Ground state of 9 logarithmic charges on the interval (0, 1) beside 2 fixed charges

9 classical unit charges move on the interval (0, 1), with the pair energy −ln|x − x′|. Each also has the energy U(x) = −ln|x| − (3/2) ln|x − 1|, from a charge 1 fixed at 0 and a charge 3/2 fixed at 1. Find the lowest energy E₀, and how close small clusters come to it from below.

Bounds are rounded outwards (lower ones down, upper ones up). Gaps come from the printed bounds.

With the order fixed, every term is convex, so the energy lies above its tangent plane and a stationary point is that sector's minimum. Following Stieltjes, let y = Π(x − x_i). The force on x_i from the other mobile charges is y″/(2y′), and must equal U′ = −1/x − (3/2)/(x − 1). So (x² − x)y″ + (5x − 2)y′ vanishes at all 9 zeros of y, and is a multiple of y. The leading power fixes the factor as 117.

The operator acts as x ↦ 5x − 2, x² ↦ 12x² − 6x, x³ ↦ 21x³ − 12x², x⁴ ↦ 32x⁴ − 20x³, x⁵ ↦ 45x⁵ − 30x⁴, x⁶ ↦ 60x⁶ − 42x⁵, x⁷ ↦ 77x⁷ − 56x⁶, x⁸ ↦ 96x⁸ − 72x⁷, x⁹ ↦ 117x⁹ − 90x⁸. Matching powers from the top, each coefficient is the one before times −30/7, −9/5, −56/57, −7/12, −6/17, −5/24, −4/35, −3/56, −2/117, so y is proportional to the shifted Jacobi polynomial 58786x⁹ − 251940x⁸ + 453492x⁷ − 445536x⁶ + 259896x⁵ − 91728x⁴ + 19110x³ − 2184x² + 117x − 2, with zeros at 0.03, 0.099, 0.201, 0.327, 0.467, 0.61, 0.745, 0.86, 0.946.

The energy needs only symmetric functions. The discriminant Π(x_i − x_j)² is 2⁵·3⁹·7⁻⁹·11⁸·13⁻⁸·17⁻¹²·19⁻¹⁴, while |y(0)| = 7⁻¹·13⁻¹·17⁻¹·19⁻¹ and |y(1)| = 2⁻¹·7⁻¹·11·13⁻¹·17⁻¹·19⁻¹. So
E₀ = −ln 2 − 4.5 ln 3 + 7 ln 7 − 5.5 ln 11 + 6.5 ln 13 + 8.5 ln 17 + 9.5 ln 19,
which lies between 63.522699 and 63.522700.

Cluster bounds, for comparison. Averaging over all subsets of m charges, E is 72/(m(m − 1)) times the mean energy of a subset in the weaker field tU, with t = (m − 1)/8. The same equation gives a subset's minimum, here for some of the m. The last column is the gap per pair, relative to the unit coupling.
m | t | polynomial | best positions | minimum | factor | lower bound | gap
2 | 1/8 | 273x² − 260x + 20 | 0.084, 0.868 | 0.96679 | 36 | 34.804 | 80%
3 | 1/4 | 1547x³ − 2210x² + 780x − 40 | 0.062, 0.466, 0.901 | 3.95289 | 12 | 47.434 | 45%
4 | 3/8 | 12831x⁴ − 24440x³ + 14664x² − 2912x + 112 | 0.05, 0.297, 0.641, 0.917 | 8.88078 | 6 | 53.284 | 28%
6 | 5/8 | … | 0.038, 0.165, 0.358, 0.578, 0.784, 0.934 | 24.68654 | 12/5 | 59.247 | 12%
8 | 7/8 | … | 0.032, 0.114, 0.236, 0.386, 0.549, 0.706, 0.842, 0.943 | 48.54565 | 9/7 | 62.415 | 3.1%